A one-dimensional mixture of two Bose gases and one Fermi gas with contact repulsion

Spinless particles fill an infinite line, with ħ = 1, total density 1 and pair potentials λc δ(x − x′). We bound the ground-state energy per particle, E, at λ = 0.05, 0.1, 1 and 10.

Species | Density | Mass | c with A | c with B | c with C
A (boson) | 0.6 | 1 | 3 | 2 | 1
B (boson) | 0.1 | 1 | 2 | 4 | 4
C (fermion) | 0.3 | 1 | 1 | 4 | –

Bounds on E and e(γ) are rounded outwards (lower ones down, upper ones up). Gaps come from the printed numbers.

A Lieb–Liniger gas of density n, inverse mass μ and coupling g has the energy density μn³e(γ)/2, with γ = g/(μn). Here e rises from γ at weak coupling to π²/3, and is enclosed from its integral equation, at the unrounded γ. The lowest state of any symmetry is bosonic, so this is a lower bound for any set of species that share μ and g. Split H into such pieces, where the μ's of those that hold a species add to at most its 1/mass, and the g's of those that hold a pair to at most its λc. The pieces' energies add to a lower bound. Like fermions never meet, so their coupling counts as ∞.

λ | Piece | n | μ | g | γ | e(γ) ≥ | Energy
0.05 | ABC | 1 | 0.074 | 0.05 | 0.676 | 0.4691 | 0.01736
0.05 | AB | 0.7 | 0.5 | 0.05 | 0.143 | 0.1212 | 0.01039
0.05 | BC | 0.4 | 0.031 | 0.1 | 8.06 | 2.152 | 0.00213
0.05 | A | 0.6 | 0.426 | 0.05 | 0.196 | 0.1613 | 0.00742
0.05 | C | 0.3 | 0.895 | ∞ | ∞ | 3.289 | 0.03974
So E ≥ 0.0770. Unused coupling: BC 0.05.
0.1 | ABC | 1 | 0.14 | 0.1 | 0.714 | 0.49066 | 0.03435
0.1 | AB | 0.7 | 0.46 | 0.1 | 0.311 | 0.24331 | 0.01919
0.1 | BC | 0.4 | 0.063 | 0.2 | 7.94 | 2.1402 | 0.00431
0.1 | A | 0.6 | 0.4 | 0.1 | 0.417 | 0.31366 | 0.01355
0.1 | C | 0.3 | 0.797 | ∞ | ∞ | 3.2898 | 0.03540
So E ≥ 0.1068. Unused coupling: BC 0.1.
1 | ABC | 1 | 0.46 | 1 | 2.17 | 1.109 | 0.2551
1 | AB | 0.7 | 0.29 | 1 | 4.93 | 1.756 | 0.0873
1 | BC | 0.4 | 0.25 | 2 | 20.0 | 2.724 | 0.0218
1 | A | 0.6 | 0.25 | 1 | 6.67 | 2.003 | 0.0541
1 | C | 0.3 | 0.29 | ∞ | ∞ | 3.289 | 0.0129
So E ≥ 0.431. Unused coupling: BC 1.
10 | ABC | 1 | 1 | 10 | 10.0 | 2.310 | 1.1550
So E ≥ 1.155. Unused coupling: AA 20, AB 10, BB 30, BC 30.

From above, a group of species shares one Lieb–Liniger wavefunction, with μ averaged over its particles and g over its pairs. Groups that overlap are independent, and add the mean field λc n n′ for each two of their species. Separate domains divide the line; n is then the density inside one, and its energy is weighted by its share.

λ | Group | Domain (share) | n | μ | g | γ | e(γ) ≤ | Energy
0.05 | AB | 1 (1) | 0.7 | 1 | 34/245 | 0.198 | 0.1634 | 0.02802
0.05 | C | 1 (1) | 0.3 | 1 | ∞ | ∞ | 3.290 | 0.04442
Mean field adds 0.01500, so E ≤ 0.0875.
0.1 | AB | 1 (1) | 0.7 | 1 | 68/245 | 0.397 | 0.3007 | 0.05157
0.1 | C | 1 (1) | 0.3 | 1 | ∞ | ∞ | 3.290 | 0.04442
Mean field adds 0.03000, so E ≤ 0.1260.
1 | A | 1 (0.88) | 15/22 | 1 | 3 | 4.40 | 1.664 | 0.2321
1 | C | 1 (0.88) | 15/44 | 1 | ∞ | ∞ | 3.290 | 0.0574
1 | B | 2 (0.12) | 5/6 | 1 | 4 | 4.80 | 1.736 | 0.0603
Mean field adds 0.2045, so E ≤ 0.555.
10 | AB | 1 (0.68) | 35/34 | 1 | 1360/49 | 27.0 | 2.854 | 1.0585
10 | C | 2 (0.32) | 15/16 | 1 | ∞ | ∞ | 3.290 | 0.4337
So E ≤ 1.493.

Method | λ = 0.05 | λ = 0.1 | λ = 1 | λ = 10
E ≥, pieces of one species (0.02 s per λ) | 0.0666 | 0.0847 | 0.236 | 0.374
E ≥, pieces of up to two species (0.05 s) | 0.0763 | 0.1051 | 0.406 | 0.872
E ≥, pieces of up to three species (0.06 s) | 0.0770 | 0.1068 | 0.431 | 1.155
E ≤, all independent | 0.0877 | 0.1268 | 0.657 | 4.575
E ≤, one group | 1.6450 | 1.6450 | 1.645 | 1.645
E ≤, all apart | 0.2024 | 0.2831 | 0.880 | 1.508
E ≤, best grouping | 0.0875 | 0.1260 | 0.555 | 1.493
best gap/upper bound | 12% | 15% | 22% | 23%